Testing second-order perturbation theory for a three-term power-law potential in three dimensions

(a) A particle in three dimensions has H = −∇² + V with V = r²/2 + 2r − 8/r (ħ²/2m = 1). E₀ is its lowest energy with angular momentum ℓ = 1. Let C be the energy through second order in P = r²/2 + 2r. First order is too high and the second-order term is negative, which suggests E₀ ≥ C. Prove or refute this.
(b) As in (a), with V = r²/2 + 2r − 16/r and ℓ = 3.

Bounds are rounded outwards (lower ones down, upper ones up), and in the proof C is rounded towards E₀. Gaps and percentages come from the rounded numbers as printed.

(a) Writing ψ = rYf(r), with Y a spherical harmonic, makes f a radial function in 5 dimensions, with ∇²f = f″ + 4f′/r and weight r⁴.

Without P the state is φ = e^(−2r), at energy −4. Averaging over the normalized φ², ⟨rⁿ⁺¹⟩/⟨rⁿ⟩ = (n + 5)/4, so ⟨r⟩ = 5/4, ⟨r²⟩ = 15/8, ⟨r³⟩ = 105/32, ⟨r⁴⟩ = 105/16 and ⟨r⁵⟩ = 945/64. Then the first order is ⟨r²/2 + 2r⟩ = 15/16 + 5/2 = 55/16. The correction gφ solves −∇²g + 4g′ = −r²/2 − 2r + 55/16, and matching powers gives g = −r³/24 − 11r²/32. The second order is
  ⟨g(P − 55/16)⟩ = ⟨−r⁵/48 − 49r⁴/192 − 209r³/384 + 605r²/512⟩ = −315/1024 − 1715/1024 − 7315/4096 + 9075/4096 = −795/512
so C = −4 + 55/16 − 795/512 = −1083/512 < −2.115.

For real W(r), integrating ‖f′ + Wf‖² by parts gives H = A†A + U, with A = d/dr + W and U = V + div W − W², where div W = W′ + 4W/r (it is enough to treat f that vanish near r = 0). As A†A ≥ 0, E₀ ≥ inf U, and a number lies under U if the difference can be written with no negative term. With W = a, U = r²/2 + 2r − a² + (4a − 8)/r, and inf U is largest near a = 2.46. For W = 5/2,
  div W = 10/r and W² = 25/4
  U = r²/2 + 2r − 25/4 + 2/r
  r(U + 15/8) = r³/2 + 2r² − 35r/8 + 2 = (r − 5/6)²(r/2 + 17/6) + 7/216 ≥ 0
so E₀ ≥ −15/8 = −1.875. That exceeds C, so the claim is true here.

Upper bound. The mean energy of any trial state is at least E₀. The state f = e^(−ar) has ⟨rⁿ⁺¹⟩/⟨rⁿ⟩ = (n + 5)/(2a), and kinetic energy a². So ⟨H⟩ = a² + 15/(4a²) + 5/a − 4a, which has a minimum near a = 2.59, and a = 5/2 gives E₀ ≤ 25/4 + 3/5 + 2 − 10 = −23/20 = −1.15.

A more flexible state does better. Take f = (1 + 7r/3)φ with φ = e^(−10r/3), so that f′/φ = −70r/9 − 1. Averaging over the normalized φ², ⟨rⁿ⁺¹⟩/⟨rⁿ⟩ = 3(n + 5)/20, so ⟨1/r⟩ = 5/3, ⟨r⟩ = 3/4, ⟨r²⟩ = 27/40, ⟨r³⟩ = 567/800 and ⟨r⁴⟩ = 1701/2000. Then
  norm = ⟨49r²/9 + 14r/3 + 1⟩ = 147/40 + 7/2 + 1 = 327/40
  kinetic = ⟨4900r²/81 + 140r/9 + 1⟩ = 245/6 + 35/3 + 1 = 107/2
  potential = ⟨49r⁴/18 + 119r³/9 + 59r²/6 − 374r/9 − 112/3 − 8/r⟩ = 9261/4000 + 7497/800 + 531/80 − 187/6 − 112/3 − 40/3 = −23816/375
and E₀ ≤ (107/2 − 23816/375)/(327/40) < −1.224.

So −1.875 ≤ E₀ ≤ −1.224, a gap of 9.9% of the kinetic energy (6.57). Numerically (uncertified) E₀ ≈ −1.2326. On the same scale the lower bound misses it by 9.8%, and the upper bounds −1.150 and −1.224 by 1.3% and 0.13%. C ≈ −2.1152 lies below the numerical E₀ by 13% of that scale.

(b) Writing ψ = r³Yf(r), with Y a spherical harmonic, makes f a radial function in 9 dimensions, with ∇²f = f″ + 8f′/r and weight r⁸.

Without P the state is φ = e^(−2r), at energy −4. Averaging over the normalized φ², ⟨rⁿ⁺¹⟩/⟨rⁿ⟩ = (n + 9)/4, so ⟨r⟩ = 9/4, ⟨r²⟩ = 45/8, ⟨r³⟩ = 495/32, ⟨r⁴⟩ = 1485/32 and ⟨r⁵⟩ = 19305/128. Then the first order is ⟨r²/2 + 2r⟩ = 45/16 + 9/2 = 117/16. The correction gφ solves −∇²g + 4g′ = −r²/2 − 2r + 117/16, and matching powers gives g = −r³/24 − 13r²/32. The second order is
  ⟨g(P − 117/16)⟩ = ⟨−r⁵/48 − 55r⁴/192 − 65r³/128 + 1521r²/512⟩ = −6435/2048 − 27225/2048 − 32175/4096 + 68445/4096 = −15525/2048
so C = −4 + 117/16 − 15525/2048 = −8741/2048 < −4.268.

For real W(r), integrating ‖f′ + Wf‖² by parts gives H = A†A + U, with A = d/dr + W and U = V + div W − W², where div W = W′ + 8W/r (it is enough to treat f that vanish near r = 0). With W = a, U = r²/2 + 2r − a² + (8a − 16)/r, and inf U is largest near a = 2.84. For W = 3,
  div W = 24/r and W² = 9
  U = r²/2 + 2r − 9 + 8/r
  r(U − 3/8) = r³/2 + 2r² − 75r/8 + 8 = (r − 3/2)²(r/2 + 7/2) + 1/8 ≥ 0
so E₀ ≥ 3/8 = 0.375. That exceeds C, so the claim is true here.

Upper bound. Take f = φ = r^(3/2) e^(−4r), so that f′/φ = 3/(2r) − 4. Averaging over the normalized φ², ⟨rⁿ⁺¹⟩/⟨rⁿ⟩ = (n + 12)/8, so ⟨1/r²⟩ = 32/55, ⟨1/r⟩ = 8/11, ⟨r⟩ = 3/2 and ⟨r²⟩ = 39/16. Then
  kinetic = ⟨16 − 12/r + 9/(4r²)⟩ = 16 − 96/11 + 72/55 = 472/55
  potential = ⟨r²/2 + 2r − 16/r⟩ = 39/32 + 3 − 128/11 = −2611/352
and E₀ ≤ 472/55 − 2611/352 = 2049/1760 < 1.165.

So 0.375 ≤ E₀ ≤ 1.165, a gap of 9.2% of the kinetic energy (8.55). Numerically (uncertified) E₀ ≈ 1.1418. On the same scale the lower bound misses it by 9.0%, and the upper by 0.27%. C ≈ −4.2681 lies below the numerical E₀ by 63% of that scale.